A random-field ferromagnet on the square lattice, repeating every 30 sites

The infinite square lattice consists of the integer points (x, y), with metric R² = x² + y². Spins σ = ±1 have H = −Σ J σσ′ − Σ η σ, with bonds on the pairs at R² = 1. The couplings have periods (6,0) and (0,5). Counting x from 0 along each row, the rows y = 0 to 4 of a cell are abcdef, ghijkl, mnopqr, stuvwx, yzABCD. Two letters name a bond, which may cross into the next cell. Unless listed, J = 1 and η = 0.

Sample 1: η = 1 on d, w; η = 2 on f; η = −3 on a, i, p, B; η = 3 on s; η = −4 on b, x, y; η = 4 on o.
Sample 2: η = −1 on o, p, q; η = 1 on g, w; η = −2 on m, v; η = 2 on b, f; η = −4 on a, C; η = 4 on h, k.
Sample 3: η = −1 on a, d, k, n, t, D; η = 1 on e, q, B; η = −2 on j, y, z; η = 2 on l, A; η = 3 on r, u, v, w; η = −4 on f, h, x; η = 4 on b, c, g, m, o.
Sample 4: η = −1 on q; η = 1 on c, j; η = −2 on n, B; η = 2 on e, f, m, x, z; η = −3 on g, h, k, l, r, s, u; η = 3 on i, D; η = −4 on v; η = 4 on w.

Bound each sample's ground-state energy per cell, E₀, over all configurations of the infinite lattice.

Per cell, E = −S + 2W, where S is the sum of the strengths |J| and |η|, and W is that sum over the broken (positive) terms. A path of bonds between opposite fields, written [a…b], must break a bond or an end's field. If such paths are weighted so that those through each term add to at most its strength, their total weight is at most W. Those tried here repeat no letter and have at most 6 terms.

Sample 1 has S = 95. Its shortest candidates have 3 terms ([af], [dB], [io], [op], [sx], [sy], [wx]), and the best weights give W ≥ 7. Breaking af, dB, io, op, sx, sy, wx in every cell would pay for these, but gives [bcd] no break. Allowing up to 4, 5 terms (20, 54 candidates) gives 8, 11.
The certificate puts weight 1 on [af], [dB], [io], [op], [sy], [sx], [wx], [fDx], [ihno], [ouAB], [smrx]. So E₀ ≥ −95 + 2·11 = −73.
Setting σ = −1 on the whole cell breaks d, f, o, s, w (a single letter is a field), so W = 11 and E₀ = −73. The shortest paths proved 64% of W.

Sample 2 has S = 89. Its shortest candidates have 3 terms ([ab], [af], [ag], [gm], [kq], [qw], [vw], [wC]), and the best weights give W ≥ 5. Breaking ab, af, kq, g, w in every cell would pay for these, but gives [agh] no break. Allowing up to 4, 5, 6 terms (21, 77, 198 candidates) gives 11, 13, 14.
The certificate puts weight 1 on [ag], [af], [kq], [wC], [abh], [fDC], [hno], [hgm], [keC], [ayzb], [hiop], [klrm], [kjpv], [bcdBC]. So E₀ ≥ −89 + 2·14 = −61.
Setting σ = +1 only on k breaks ek, jk, kl, kq, b, f, g, h, w, so W = 14 and E₀ = −61. The shortest paths proved 36% of W.

Sample 3 has S = 123. Its shortest candidates have 3 terms ([ab], [ag], [bh], [bz], [cd], [dB], [de], [ef], [ek], [fl], [gh], [kl], [kq], [mn], [no], [rx], [tu], [wx], [zA]), and the best weights give W ≥ 13. Breaking bh, bz, fl, gh, rx, tu, wx, zA, a, d, e, k, n in every cell would pay for these, but gives [bay] no break. Allowing up to 4 terms (91 candidates) gives 20.
The certificate puts weight 1 on [ab], [bh], [bz], [cd], [ef], [fl], [gh], [kq], [no], [rx], [tu], [wx], [zA], [gay], [hnm], [hio], [jpv], [jkl], [msy], [BCD]. So E₀ ≥ −123 + 2·20 = −83.
Setting σ = −1 only on a, f, h, n, s, t, x, y, z, D breaks ab, ag, bh, bz, ef, fl, gh, hi, mn, ms, no, rx, tu, wx, zA, CD, d, j, k, so W = 20 and E₀ = −83. The shortest paths proved 65% of W.

Sample 4 has S = 112. Its shortest candidates have 3 terms ([ek], [fl], [gm], [hi], [jk], [mn], [mr], [ms], [qw], [rx], [sx], [vw]), and the best weights give W ≥ 10. Breaking ek, fl, hi, jk, qw, rx, sx, vw, m in every cell would pay for these, but gives [cAu] no break. Allowing up to 4 terms (66 candidates) gives 19.
The certificate puts weight 1 on [ek], [fl], [hi], [ms], [mn], [qw], [rx], [sx], [vw], [cbh], [edB], [fag], [ion], [ijk], [jpv], [syD], [uAz], [utz], [wCB]. So E₀ ≥ −112 + 2·19 = −74.
Setting σ = +1 only on e, f, w, x, C, D breaks af, de, ek, fl, qw, rx, sx, vw, yD, BC, c, i, j, m, z, so W = 19 and E₀ = −74. The shortest paths proved 53% of W.

All this took 0.2 s, with the cell's paths already listed.